Weighted clusters for the spin-1/2 Heisenberg model on a bond-depleted checkerboard lattice, J = (−1, 0.6)

Spins 1/2 sit on an infinite checkerboard lattice with 1/3 of its bonds removed. Its 2D cell has four sites (A1 to A4), and A4(−1,0) is A4 shifted by (−1,0) cells. Each cell's eight bonds form two symmetry classes:
class 1, J₁ = −1: A1–A2, A1–A3, A2–A4, A3–A4 (making squares)
class 2, J₂ = 0.6: A1–A4(−1,0), A1–A4(0,1), A2–A3(−1,0), A2–A3(0,−1) (making chains)
H = Σ J Sᵢ·Sⱼ counts each bond once, with ħ = 1. Bound the ground-state energy per site, e.

Bounds are rounded outwards (lower ones down, upper ones up), and a tiny safety margin can shift even round values. Gaps and percentages come from the printed numbers.

Let c₁, c₂ be the means of ⟨S·S⟩ over each class. Then e = −c₁ + 0.6 c₂. Adding angular momenta shows −c₁ ≥ −1/4 on a bond and 2c₂ ≥ −1 on a two-arm star (A1, A4(−1,0), A4(0,1)). Multiplying by 1 and 0.3 and summing gives e ≥ −0.5500.

Any state bounds e from above. These repeat a unit along the given cell vectors, perhaps with commuting or disjoint gates on top, so that interval arithmetic can evaluate them on the infinite lattice.
optimized unit | repeated by | e ≤
eight unentangled spins | (1,1) (1,−1) | −0.4 + 10⁻⁶
eight spins with 16 commuting gates exp(−iθSᶻSᶻ), one a bond, in local axes | (1,1) (1,−1) | −0.4335
two 12-site clusters | (2,0) (1,−3) | −0.4294
one 16-site cluster joined by four 4-site gates | (2,−2) (1,1) | −0.4395

For Anderson's cluster bound, spread one cell's total couplings, −4 for c₁ and 2.4 for c₂, over the matching terms in a cluster, to make an operator W. Averaged over its symmetry copies, ⟨W⟩ = 4e in the ground state, so e ≥ λ/4 for its lowest eigenvalue λ. The weights can be tuned, and other terms added with weights that cancel over equivalent places, since neither changes that average. These are six of 49 clusters tried with tuned weights, each the best trade-off of bound and simplicity in its size range, except III, picked as a weaker contrast:
I, a class-1 bond with four of its six neighbours: A1, A2, A3(−1,0), A4(−1,0), A3(0,−1), A4(0,1)
II, a class-1 bond with four of its six neighbours and two further sites: A1, A2, A3(−1,0), A4(−1,0), A3(0,−1), A4(0,1), A1(0,−1), A2(0,1)
III, an octagon: A1, A2, A3(−1,0), A1(−1,0), A4(−1,1), A3(−1,1), A2(0,1), A4(0,1)
IV, A1 with its four neighbours and six further sites: A1, A2, A3, A4(−1,0), A4(0,1), A2(0,1), A3(−1,0), A2(−1,0), A3(0,1), A2(1,0), A3(0,−1)
V, a class-1 square with its eight neighbours: A1, A2, A4, A3, A1(1,0), A1(0,−1), A2(1,0), A2(0,1), A3(−1,0), A3(0,−1), A4(−1,0), A4(0,1)
VI, an octagon with eight of its ten neighbours: A1, A2, A4, A1(0,−1), A4(−1,−1), A3(−1,−1), A1(−1,−1), A4(−1,0), A2(−1,0), A2(0,−1), A3(−1,0), A3(0,−1), A1(1,0), A4(0,1), A1(−1,−2), A4(−2,−1)

The table has certified lower bounds on e, with the number of free weights in brackets. The gap is from a row's best bound to the best trial state's energy, relative to that energy's magnitude, 0.4395.
cluster | sites | bonds by class | equal weights | tuned weights | added pair terms | added four-site terms | gap | seconds
I | 6 | 2+4 | −0.4959 | −0.4908 (2) | none free | none free | 12% | <0.1
II | 8 | 4+4 | −0.4915 | −0.4835 (3) | −0.4778 (6) | −0.4776 (12) | 8.7% | 0.2
III | 8 | 4+4 | −0.5609 | none free | none free | none free | 28% | <0.1
IV | 11 | 6+6 | −0.4871 | −0.4728 (4) | −0.4648 (13) | −0.4646 (59) | 5.7% | 6
V | 12 | 8+8 | −0.4752 | −0.4659 (1) | none free | none free | 6.0% | 0.3
VI | 16 | 8+12 | −0.4747 | −0.4670 (3) | −0.4604 (16) | not run | 4.8% | 19
On VI, tuned weights close 22% of the gap from −0.4747 and added pair terms 19%. The 6 sites of I beat the 8 of III by 0.0701.

Number the sites of V from 1 to 12. Each row's terms share its weight evenly.
for | terms | equal weight | mean in a ground state of that W | tuned weight
c₁ | 1–2, 1–4, 2–3, 3–4 | −2 | 0.211 | −4.5
c₁ | 5–7, 6–10, 8–12, 9–11 | −2 | 0.235 | 0.5
c₂ | 1–11, 1–12, 2–9, 2–10, 3–5, 3–6, 4–7, 4–8 | 2.4 | −0.420 | 2.4
Equal weights let c₁ be 0.211 on 1–2 but 0.235 on the equivalent 5–7. Tuning gives these two terms the weights −1.1 and 0.13, and both means become 0.227 in a mixture of the tuned W's lowest states. For total Sᶻ = 0, 1, 2, 3, 4, W's lowest levels are −1.8635, −1.8635, −1.8635, −1.5904, −1.2498, and no other sector goes below the least of them. With these rounded weights, interval Cholesky factorization proves W ≥ −1.8635, so e ≥ −0.4659.

The best lower bound is the table's entry for VI with added pair terms, whose certificate isn't printed. So −0.4604 ≤ e ≤ −0.4395, which is 0.0395 to 0.0604 below the unentangled state's −0.4. Quantum Monte Carlo on 1024 sites at temperature 1/40 gives an uncertified −0.4449 ± 0.0001, 74% of the way from the lower bound to the upper.
uncertified mean | optimum of cluster VI | best trial state | difference × coefficient in e
c₁ | 0.2305 | 0.2254 | 0.0051
c₂ | −0.3832 | −0.3569 | 0.0158
The last column adds up to 0.0209, which is cluster VI's gap.

Retuning cluster V, without added terms, at other values of J₂ gives these bounds, beside its uncertified means:
J₂ | e ≥ | c₁ | c₂
0 | −0.2501 | 0.25 | −0.04
0.2 | −0.3162 | 0.25 | −0.35
0.4 | −0.3886 | 0.24 | −0.38
0.8 | −0.5472 | 0.21 | −0.42
1 | −0.6318 | 0.20 | −0.43
1.4 | −0.8083 | 0.18 | −0.45
Used as a trial state at another J₂, the original ground state has energy e + (c₂)(J₂ − 0.6), which can't be below that row's bound. Since e ≤ −0.4395, J₂ = 1.4 gives c₂ ≥ (−0.8083 + 0.4395)/0.8 ≥ −0.461 and J₂ = 0 gives c₂ ≤ (−0.2501 + 0.4395)/(−0.6) ≤ −0.315.